Particular solutions in a convex hexagon

The vertices are A(0, 0), B(2, 0), C(4, 1), D(5, 2), E(1, 2) and F(0, 1), anticlockwise. Enclose the lowest eigenvalues of the continuum −∇² with hard walls.

Bounds are rounded outwards (lower ones down, upper ones up), and the relative error ε is rounded up.

In polar coordinates about a corner, with θ = 0 on the next side and continuous across the polygon, write [ν] = J_ν(1.92r) sin νθ. If ν is a multiple of 180°/angle, this vanishes on both adjacent sides. The sum u of the terms below solves −∇²u = 1.92²u exactly, and is fitted to be small on the walls. Every fit starts from an accurate finite-element estimate of the level.

corner | angle | terms | r, θ at (1.6, 1) | value there
A | 90° | 3.75[2] + 2.41[4] | 1.887, 32.0° | 1.911
B | 153.43° | 1.02[1.173] + 0.67[2.346] − 0.43[3.519] | 1.077, 85.2° | 0.526
C | 161.57° | 0.39[1.114] − 0.65[2.228] − 2.33[3.342] + 3.31[4.456] | 2.400, 135.0° | −1.724
D | 45° | −2.2[4] | 3.544, 16.4° | −0.414
E | 135° | 2[4/3] − 1.93[8/3] + 0.24[4] | 1.166, 76.0° | 1.227
F | 135° | 0.76[4/3] + 2.39[8/3] − 0.04[4] | 1.600, 90.0° | −0.525

side | u at its midpoint, corner by corner | proved bound on its size along the side
AB | −1.0230 + 0.4673 − 0.4584 + 1.0162 = 0.0021 | 0.015
BC | 0.301 − 0.447 + 0.423 − 0.288 = −0.011 | 0.023
CD | −0.2517 − 0.0723 − 0.2015 + 0.5175 = −0.0080 | 0.011
DE | −0.7586 + 0.0618 + 0.7812 − 0.0849 = −0.0005 | 0.013
EF | 0.7779 − 0.3311 − 0.6626 + 0.2224 = 0.0066 | 0.0069
FA | −0.2626 + 0.0553 + 0.4373 − 0.2267 = 0.0033 | 0.011

On the disc of radius 1 about (1.6, 1), the angular mean of u is 1.001 J₀(1.92r), whose square integrates to 1.001²π×1²(J₀² + J₁²), with J₀ = 0.270 and J₁ = 0.581 at the rim. So ‖u‖ ≥ 1.13. Then ε = (wall maximum)√area/‖u‖ ≤ 0.023√7/1.13 ≤ 0.054, and Moler–Payne puts a level between 1.92²/(1 ± ε), in [3.49, 3.90]. It is λ₁, since finite elements prove λ₂ ≥ 6.35. Longer sums, with the wavenumber refitted, give:

terms | relative error ε | lower | upper | time
24 | 0.0026 | 3.697 | 3.717 | 0.2 s
32 | 6.6×10⁻⁵ | 3.70674 | 3.70724 | 0.3 s
40 | 2.1×10⁻⁵ | 3.70691 | 3.70708 | 0.3 s
48 | 4.7×10⁻⁶ | 3.706975 | 3.707011 | 0.4 s

With one corner left out and all 40 terms placed at the others, ε is 0.033 without B (ν = 1.173), 0.029 without E (ν = 4/3), 0.011 without F (ν = 4/3), 0.0052 without C (ν = 1.114), 2.9×10⁻⁵ without A (ν = 2) and 2.0×10⁻⁵ without D (ν = 4).

Higher levels are enclosed in the same way, and numbered by finite-element bounds on their neighbours.

level | the one before ≤ | the next ≥ | ε, 48 terms | enclosure
2 | 3.71 | 9.38 | 2.6×10⁻⁵ | 6.39749 to 6.39783
3 | 6.40 | 11.8 | 6.5×10⁻⁵ | 9.4704 to 9.4717
4 | 9.48 | 13.0 | 1.8×10⁻⁵ | 11.94821 to 11.94865